The order of the low levels of He₃H₂⁶⁺ (line, R = 1.5 bohr)

Two electrons move in the continuum around fixed nuclei: He(1), He(2), He(3), H(1) and H(2) lie on a line in that order, with spacing R, where R = 1.5. In atomic units Ĥ = h₁ + h₂ + 1/r₁₂, with h = −∇²/2 − 2/r_He(1) − 2/r_He(2) − 2/r_He(3) − 1/r_H(1) − 1/r_H(2). Energies omit the nuclear repulsion, 1/1.5 + 2/1.5 + 2·4/1.5 + 2·2/3 + 4/3 + 2·2/4.5 + 2/6 ≈ 11.222. The point group is C∞v, of whose rotations about the z axis only multiples of 45° are used to sort the states. Levels are numbered 1¹Σ⁺, 2¹Σ⁺, … in each sector. How much of their order can be proved?

Bounds are rounded outwards (lower ones down, upper ones up). Gaps come from the printed numbers.

The states of h below −1.58 are counted by the eigenvalues above 1 of its Birman–Schwinger kernel. Expanding that in 1925 Sturmians, with a bound on the rest, shows that eigenvalue number 24 is at most 0.983, so there are only 23: 9×σ + 5×π + 2×δ. Gaussian orbitals |i⟩ approximate those, and 3×σ + π more allow for correlation. Bounds on their residuals prove h ≥ Σ eᵢ|i⟩⟨i| − 1.58(1 − P), where P projects on all 28. These are the main ones used below, with their radius about the centre of charge, their mean inverse distance from each kind of centre (which shows where they sit) and their e:

orbital | √⟨r²⟩ | ⟨1/r_He(1)⟩ | ⟨1/r_He(2)⟩ | ⟨1/r_He(3)⟩ | ⟨1/r_H(1)⟩ | ⟨1/r_H(2)⟩ | e
1σ | 1.18 | 0.63 | 1.62 | 1.09 | 0.42 | 0.25 | −5.406
2σ | 1.51 | 0.80 | 0.93 | 1.46 | 0.53 | 0.28 | −4.758
3σ | 2.20 | 1.64 | 1.02 | 0.61 | 0.35 | 0.21 | −4.079
4σ | 2.37 | 0.29 | 0.43 | 0.73 | 1.26 | 0.67 | −3.183

Without repulsion a configuration has its bare energy, the sum of its e. A state with an electron outside P is only known to lie above −5.406 − 1.58 = −6.986, a ceiling on every bound from these orbitals. Bazley's projection restores part of the repulsion: by Cauchy–Schwarz, 1/r₁₂ is at least the operator that is (Q r₁₂ Q)⁻¹ on a set Q of configurations and 0 elsewhere, so that replacement lowers every level. Here Q holds all 784 products, and the true Ĥ in the same space gives upper bounds (52 s). Each gap is relative to the level's distance below the one-electron ion at −5.402.

level | leading configuration (uncertified) | its bare energy | lower | upper | gap
1¹Σ⁺ | (1σ)² 90% | −5.406 − 5.406 = −10.812 | −9.966 | −9.911 | 1.2%
1³Σ⁺ | 1σ 2σ 98% | −5.406 − 4.758 = −10.164 | −9.631 | −9.615 | 0.38%
2¹Σ⁺ | 1σ 2σ 84% | −5.406 − 4.758 = −10.164 | −9.285 | −9.219 | 1.7%
2³Σ⁺ | 1σ 3σ 97% | −5.406 − 4.079 = −9.485 | −8.940 | −8.915 | 0.71%
3¹Σ⁺ | (2σ)² 50% | −4.758 − 4.758 = −9.516 | −8.906 | −8.845 | 1.8%
4¹Σ⁺ | 1σ 3σ 46% | −5.406 − 4.079 = −9.485 | −8.579 | −8.475 | 3.4%
3³Σ⁺ | 2σ 3σ 95% | −4.758 − 4.079 = −8.837 | −8.367 | −8.343 | 0.82%
4³Σ⁺ | 1σ 4σ 95% | −5.406 − 3.183 = −8.589 | −8.193 | −8.178 | 0.54%
5¹Σ⁺ | 1σ 4σ 69% | −5.406 − 3.183 = −8.589 | −8.179 | −8.130 | 1.8%

The same calculation puts every other level at −8.023 or above, so exactly 5·1 + 4·3 = 17 states lie lower, counting each level's spin and spatial degeneracy. The proved order is 1¹Σ⁺ < 1³Σ⁺ < 2¹Σ⁺ < 2³Σ⁺ < 3¹Σ⁺ < 4¹Σ⁺ < 3³Σ⁺ < {4³Σ⁺, 5¹Σ⁺}, with overlapping enclosures in braces. Repulsion puts 2³Σ⁺ below 3¹Σ⁺, although 1σ 3σ starts 0.031 above (2σ)².

Separate Temple–Lehmann bounds with correlated Gaussians, listed only where they beat Bazley's and at least halve the gap, narrow 1¹Σ⁺ to [−9.918370, −9.917771], 1³Σ⁺ to [−9.616539, −9.616141], 2³Σ⁺ to [−8.9201, −8.9172] and 3³Σ⁺ to [−8.3508, −8.3450].

Where one configuration makes up at least half of both a triplet and a singlet of the same symmetry, the best of these enclosures test Hund's rule. The means are those of the pure configuration in each spin:

configuration | levels | ⟨r₁₂⟩ | ⟨1/r₁₂⟩ | singlet − triplet | lower level
1σ 2σ | 1³Σ⁺, 2¹Σ⁺ | 2.03, 1.24 | 0.567, 1.11 | [0.331141, 0.397539] | triplet
1σ 4σ | 4³Σ⁺, 5¹Σ⁺ | 2.81, 2.78 | 0.429, 0.502 | [−0.001, 0.063] | undecided